Quantum Max Cut on a bipartite graph with 10 vertices and 12 edges

On 10 qubits, hᵢⱼ = (1 − SWAPᵢⱼ)/2 projects on a singlet. Bound the top eigenvalue λ of Σ hᵢⱼ over the 12 edges 1–2, 1–6, 2–3, 3–4, 3–8, 3–10, 4–5, 5–6, 6–7, 6–9, 7–8, 9–10.

Bounds are rounded outwards (lower ones down, upper ones up). Percentages come from the printed bounds, and the share of λ that the matching achieves is rounded down.

Any state's score bounds λ from below. A maximum cut, {1,3,5,7,9} | {2,4,6,8,10}, takes every edge, and scores 12/2 as a product state. Singlets on the matching 1–2, 3–10, 4–5, 6–9, 7–8 leave 1/4 on the other edges, and score 5 + 7/4 = 6.75.

From above, a star of d edges has Σh ≤ (d+1)/2, so the positive parts of 2⟨h⟩ − 1 form a fractional matching. Its dual, yᵢ + yⱼ ≥ 1 with y = 1 on {1,3,5,7,9} (0 elsewhere), gives λ ≤ (12 + 5)/2 = 8.5.

Squares of Hermitian operators are nonnegative, and expand by h² = h and {hᵢⱼ, hᵢₖ} = (hᵢⱼ + hᵢₖ − hⱼₖ)/2. Images are under the 48 symmetries generated by (7 9)(8 10), (4 8)(5 7), (1 2)(3 6)(4 5)(7 8)(9 10) and (1 4)(2 5)(3 6)(7 8)(9 10).
  (9 − 7h₁,₂ − 5h₁,₆)² = 81 − 59.5h₁,₂ − 47.5h₁,₆ − 17.5h₂,₆, weight 2, 8 images
  (5 − 2(h₁,₆ + h₅,₆ + h₆,₇ + h₆,₉))² = 25 − 10(h₁,₆ + h₅,₆ + h₆,₇ + h₆,₉) − 2(h₁,₅ + h₁,₇ + h₁,₉ + h₅,₇ + h₅,₉ + h₇,₉), weight 15, 2 images
The weighted sum is ≥ 0, with constant 8×2×81 + 2×15×25 = 2046. Dropping non-edges, each coefficient of −h should reach 245:
  1–2, 4–5, 7–8, 9–10: 2×2×59.5 = 238, short by 7 each
  8 edges like 1–6: 2×47.5 + 15×10 = 245
Since h ≤ 1, λ ≤ (2046 + 28)/245 < 8.4654.

Diagonalization certifies 7.97293 ≤ λ ≤ 7.97294. Measured from the lower end, the stars are 6.6% off and these squares 6.2%. At level k of a hierarchy, a semidefinite program finds the best sum of squares of degree-k polynomials in Paulis or swaps:
  Pauli level 1 (6 moments): λ ≤ 12.0001, 51% off
  swap level 1 (38 moments): λ ≤ 8.0667, 1.2% off
  Pauli level 2 (38 moments): λ ≤ 7.9924, 0.24% off
  swap level 1 plus products of two edges (75 moments, 0.1 s): λ ≤ 7.97294, <0.001% off

Uncertified ⟨h⟩ at swap level 1 (in brackets, the top eigenstate), for one edge of each symmetry class: 0.83 (0.83) on 1–2, 0.59 (0.58) on 1–6.

Total spin 5 scores 0. For each lower total spin S, the top eigenvalue, and its bound from swap level 1 with ⟨hS²⟩ = S(S+1)⟨h⟩ imposed:
  S = 4, irrep [9,1], dimension 10 − 1 = 9: x/2 ≈ 2.781, where x² − 7x + 8 = 0; bound 2.781
  S = 3, irrep [8,2], dimension 45 − 10 = 35: x/2 ≈ 5.303, where x² − 14x + 36 = 0; bound 5.383
  S = 2, irrep [7,3], dimension 120 − 45 = 75: 6.443; bound 6.669
  S = 1, irrep [6,4], dimension 210 − 120 = 90: 7.399; bound 7.642
  S = 0, irrep [5,5], dimension 252 − 210 = 42: 7.973; bound 8.066
Only S = 0 has a bound reaching λ.

By the printed squares alone, the matching achieves 6.75/8.4654 ≥ 79.7% of λ.